Magnetization steps of spins 1/2 on a triangulated polyhedron with 14 vertices

All 14 sites have spin s = 1/2. H = Σ J Sᵢ·Sⱼ over 36 bonds:
J = 1 on the path 1–2–…–14, 1–4, 1–5, 1–6, 2–4, 2–6, 2–7, 3–7, 3–8, 3–10, 4–10, 4–11, 5–11, 5–14, 6–13, 6–14, 7–13, 8–10, 8–13, 9–12, 9–13, 10–12, 11–14, 12–14
Bound the lowest energy E(S) of each total spin. With M the total Sᶻ, which M are provably the ground state's in H − hM?

Bounds on E(S) are rounded outwards (lower ones down, upper ones up), and the largest ε is rounded up. Gaps, steps and percentages come from the printed numbers.

The polarized state has E(7) = 36×0.25 = 9. A magnon Σ uᵢS⁻ᵢ lowers this by ε if εuᵢ = Σⱼ J sⱼ(uᵢ − uⱼ). Here Σⱼ J sⱼ is 2 on {1,9}, 2.5 on {2,3,5,7,8,11,12,14} and 3 on {4,6,10,13}, which leads to ε(ε − 2)(ε − 5/2)(ε − 3)(ε − 7/2)³(ε² − (9/2)ε + 4)(ε² − (11/2)ε + 13/2)(ε³ − 8ε² + (75/4)ε − 23/2) = 0. The largest ε is the top root of ε³ − 8ε² + (75/4)ε − 23/2, just under 4.1486. Magnons are bosons whose hard cores and SᶻSᶻ repulsion (J > 0) only raise the energy, so E(7 − k) ≥ 9 − 4.1486k, and ε is the saturation field.

For S = 3, split H − (273/83)M into solvable pieces and their symmetry images, whose minima add up to a lower bound. S(A) sums the spins on the sites A, and a ⊗ b → c gives the sizes of two spins and of their sum. M′ is a piece's own M:
  (3/83) S₃·S₇ − (3/83)M′ is least at 1/2 ⊗ 1/2 → 0: (3/83)×(−3/4) − (3/83)×0 = −9/332; likewise S₁₁·S₁₄
  (3/83) S₂·S(1,3) − (9/166)M′ is least at 1/2 ⊗ 1 → 1/2: (3/83)×(−1) − (9/166)×(1/2) = −21/332 [8 images]
  (6/83) S₄·S(1,3,11) − (12/83)M′ is least at 1/2 ⊗ 3/2 → 1: (6/83)×(−5/4) − (12/83)×1 = −39/166; likewise S₆·S(1,7,14), S₁₀·S(3,9,11) and S₁₃·S(7,9,14)
  (9/166) S₄·S(2,5,10) is least at 1/2 ⊗ 3/2 → 1: (9/166)×(−5/4) = −45/664; likewise S₆·S(2,5,13), S₁₀·S(4,8,12) and S₁₃·S(6,8,12)
  (77/332) S(1,2,4)² − (231/332)M′ is least at spin 1/2: (77/332)×(3/4) − (231/332)×(1/2) = −231/1328 [8 images]
  (20/83) S(2,3,4)² − (177/332)M′ is least at spin 1/2: (20/83)×(3/4) − (177/332)×(1/2) = −57/664 [8 images]
  (20/83) S(2,3,7)² − (60/83)M′ is least at spin 1/2: (20/83)×(3/4) − (60/83)×(1/2) = −15/83; likewise S(3,7,8)², S(5,11,14)² and S(11,12,14)²
  (37/166) S(3,4,10)² − (57/166)M′ is least at spin 1/2: (37/166)×(3/4) − (57/166)×(1/2) = −3/664; likewise S(4,10,11)², S(6,7,13)² and S(6,13,14)²
Bonds in several pieces get their full J: 2×77/166 + 2×3/83 = 1 on 1–2; 2×77/166 + 6/83 = 1 on 1–4; 2×40/83 + 3/83 = 1 on 2–3, 3–7; 40/83 + 77/166 + 9/166 = 1 on 2–4; 40/83 + 37/83 + 6/83 = 1 on 3–4; 2×37/83 + 2×9/166 = 1 on 4–10 (and bonds equivalent by symmetry). The pieces' fields total 4×231/332 + 2×12/83 + 4×9/166 = 273/83 on 1, 9; 60/83 + 2×231/332 + 2×177/332 + 2×9/166 = 273/83 on 2, 5, 8, 12; 2×60/83 + 2×177/332 + 57/166 + 2×12/83 + 2×9/166 + 3/83 = 273/83 on 3, 7, 11, 14; 2×231/332 + 2×177/332 + 2×57/166 + 12/83 = 273/83 on 4, 6, 10, 13. Subtract the squares' s(s+1) terms, 1053/83. The sum is −2×9/332 − 8×21/332 − 4×39/166 − 4×45/664 − 8×231/1328 − 8×57/664 − 4×15/83 − 4×3/664 − 1053/83 = −1434/83, so at M = S, E(S) ≥ −1434/83 + (273/83)S.

A moment bound minimizes ⟨H⟩ requiring only ⟨O†O⟩ ≥ 0 for spin polynomials O of a given degree, and that S² acts as S(S+1) in the moments used. From degree 2 it also uses two facts about a sector's lowest state: ⟨[H, Sᵢ·Sⱼ×Sₖ]⟩ = 0, and ⟨[O, [H, O]]⟩ ≥ 0 for O = Σ c Sᵢ·Sⱼ. At S = 3 the sizes are 21 (<0.1 s) and 465 (0.9 s) moments. Certified bounds on E(S), with the pieces retuned for each S:
S | multiplets | magnons ≥ | pieces ≥ | degree 1 ≥ | degree 2 ≥ | trial ≤
6 | 13 | 4.851 | 4.597 | −2.241 | 4.820 | 4.852
5 | 77 | 0.702 | 0.195 | −5.250 | 1.030 | 1.161
4 | 273 | −3.446 | −3.731 | −7.750 | −1.994 | −1.774
3 | 637 | −7.595 | −7.410 | −9.732 | −4.318 | −4.078
2 | 1001 | −11.743 | −9.000 | −11.166 | −5.994 | −5.527
1 | 1001 | −15.892 | −9.000 | −12.021 | −7.070 | −6.612
0 | 429 | −20.041 | −9.000 | −12.173 | −7.530 | −7.239

Relative to the spectrum's width, about 9 + 7.239 = 16.239, the worst gaps to the trial energies are 79% for magnons (at S = 0), 21% for pieces (at S = 2), 44% for degree 1 (at S = 6) and 2.9% for degree 2 (at S = 2).

M = S is lowest wherever its trial energy − hS is below the lower bound − hS′ of every other spin S′. That proves these steps below saturation:
  M = 0 between h = 0 and −7.07 + 7.239 = 0.169
  M = 3 between h = −4.078 + 5.994 = 1.916 and −1.994 + 4.078 = 2.084
  M = 4 between h = −1.774 + 4.318 = 2.544 and 1.03 + 1.774 = 2.804
  M = 5 between h = 1.161 + 1.994 = 3.155 and 4.851 − 1.161 = 3.69
  M = 6 between h = 4.852 − 1.03 = 3.822 and 9 − 4.852 = 4.148
The widest of these, at 5/7 of the full M, spans 13% of the saturation field. The table leaves M = 1 and 2 undecided.